Certifying the spin gap of a seven-site cluster with 13 bonds in the Hubbard model

The seven sites have one orbital each, and the 13 bonds are 1–2–3–4–5, 6–7, 1–3, 1–4, 1–5, 2–4, 2–5, 2–6, 2–7 and 3–5. The Hamiltonian is H = −t Σ hᵢⱼ + U Σ nᵢ↑nᵢ↓, where hᵢⱼ = Σσ (c†ᵢσ cⱼσ + h.c.) hops along a bond. Here t = −1 and U = 2, so energies are in units of |t|.

For seven electrons in this finite lattice model, E(S) is the lowest energy with total spin S. Which spin lies lowest, and by how much?

Bounds are rounded outwards (lower ones down, upper ones up, after a tiny safety margin that can shift even round values). Gaps and percentages come from the rounded numbers.

The one-electron levels are −1.626, −1 (four times), 1.485 and 4.141, so seven free electrons leave an open shell, with five in the four orbitals at −1. The odd ring on sites 1, 2 and 4 puts the graph outside Lieb's theorem.

S | multiplets | free electrons | E(S) ≤ (numerical eigenvector)
1/2 | 784 | −8.25 | −5.784
3/2 | 392 | −8.25 | −5.920
5/2 | 48 | −5.77 | −4.262
7/2 | 1 | 0.00 | 0.001

The trial states suggest Δ = E(1/2) − E(3/2) ≈ 0.136, but a positive lower bound on Δ needs a lower bound on E(1/2) above −5.920. We minimize ⟨H⟩ over moments for which ⟨A†B⟩ is a positive semidefinite matrix, and verify the dual solution in interval arithmetic. The sector enters as ⟨A†Z⟩ = 0 for Z = Σnᵢ − 7 and the total Sᶻ − S and S⁺, which annihilate a multiplet's top state. Moments are averaged over the 48 permutations of the sites that preserve H. Rung 0 draws A and B from 1, cᵢσ, nᵢ, nᵢ↑nᵢ↓, cᵢ↑cᵢ↓ and the spins Sᵢ, and each later rung adds a family, all together with adjoints, spin-rotated images and i ↔ j.

rung | added | moments | seconds | E(1/2) ≥ | E(3/2) ≥ | Δ ≥ | Δ ≤
0 | – | 68 and 68 | 0.09 | −8.001 | −8.001 | −2.081 | 2.217
1 | nᵢ↓cᵢ↑ on the 7 sites | 94 and 94 | 0.1 | −6.732 | −6.080 | −0.812 | 0.296
2 | Sᶻᵢcⱼ↑ + S⁻ᵢcⱼ↓ on the 13 bonds | 196 and 196 | 0.3 | −6.026 | −5.942 | −0.106 | 0.158
3 | Sᶻᵢcₖ↑ + S⁻ᵢcₖ↓ on the 8 pairs i, k two bonds apart | 272 and 272 | 0.5 | −5.995 | −5.936 | −0.075 | 0.152
4 | nᵢcⱼ↑ on the 13 bonds | 401 and 401 | 1.5 | −5.928 | −5.925 | −0.008 | 0.141
5 | c†c and cc on all 21 pairs (the D, Q and G conditions) | 463 and 463 | 2.3 | −5.868 | −5.923 | 0.052 | 0.139
6 | c†ⱼ↓cᵢ↑cᵢ↓ on the 13 bonds | 595 and 595 | 2.9 | −5.841 | −5.922 | 0.079 | 0.138

Rung 5 is the first to prove Δ > 0, and the last bracket is 43% as wide as the expected gap. For the other spins, rung 0 without the condition on S⁺ gives E(S) ≥ −5.382 for all S ≥ 5/2. So the ground state is a quartet, and these bounds put every other spin at least 0.079 higher. Here the sectors are small enough for verified Cholesky factorizations of H − E. With the numerical eigenvectors they give −5.7842 ≤ E(1/2) ≤ −5.7841 and −5.9210 ≤ E(3/2) ≤ −5.9209, so 0.1367 ≤ Δ ≤ 0.1369. The differences of each rung's two lower bounds, −0.652, −0.084, −0.059, −0.003, 0.055 and 0.081 from rung 1 on, are only estimates, and rungs 1, 2, 3 and 4 have the sign opposite to the trial states'.

Fixing Sᶻ = 1/2 alone could never prove this order, since the quartet has such a component too. At rung 6 the bound with no condition on the spin is −5.929, against −5.841 for S = 1/2.

Some uncertified moments at rung 6, beside the symmetry-averaged trial states', are:

moment | S = 1/2, optimum | S = 1/2, trial | S = 3/2, optimum | S = 3/2, trial
⟨Sᶻ₁⟩ | 0.062 | −0.003 | 0.385 | 0.385
⟨Sᶻ₂⟩ | −0.032 | −0.045 | −0.022 | −0.022
⟨Sᶻ₆⟩ | 0.141 | 0.278 | −0.009 | −0.009
⟨h₁₂⟩ | −0.537 | −0.500 | −0.643 | −0.643
⟨h₁₃⟩ | −0.465 | −0.527 | −0.335 | −0.335
⟨h₂₆⟩ | −1.057 | −1.122 | −0.950 | −0.950
⟨h₆₇⟩ | −0.739 | −0.416 | −1.549 | −1.549
electrons per orbital at −1.626 | 1.930 | 1.940 | 1.978 | 1.978
electrons per orbital at −1.000 | 1.235 | 1.235 | 1.238 | 1.238
electrons per orbital at 1.485 | 0.092 | 0.083 | 0.054 | 0.054
electrons per orbital at 4.141 | 0.037 | 0.036 | 0.015 | 0.015

For other values of U the first rungs give these lower bounds on Δ.

U | E(3/2) ≤ | E(1/2) ≤ | difference | rung 1 | rung 2 | rung 3 | rung 4 | rung 5 | rung 6
−8 | −22.314 | −28.922 | −6.608 | −7.653 | −7.417 | −7.380 | −7.086 | −6.904 | −6.724
−2 | −11.398 | −12.885 | −1.487 | −1.949 | −1.804 | −1.800 | −1.594 | −1.520 | −1.497
1 | −7.032 | −6.909 | 0.123 | −0.397 | −0.034 | −0.019 | 0.032 | 0.094 | 0.110
4 | −4.069 | −4.145 | −0.076 | −1.580 | −0.326 | −0.284 | −0.242 | −0.224 | −0.171
8 | −2.292 | −2.491 | −0.199 | −1.877 | −0.390 | −0.366 | −0.341 | −0.328 | −0.306
16 | −1.218 | −1.336 | −0.118 | −1.408 | −0.217 | −0.208 | −0.199 | −0.190 | −0.185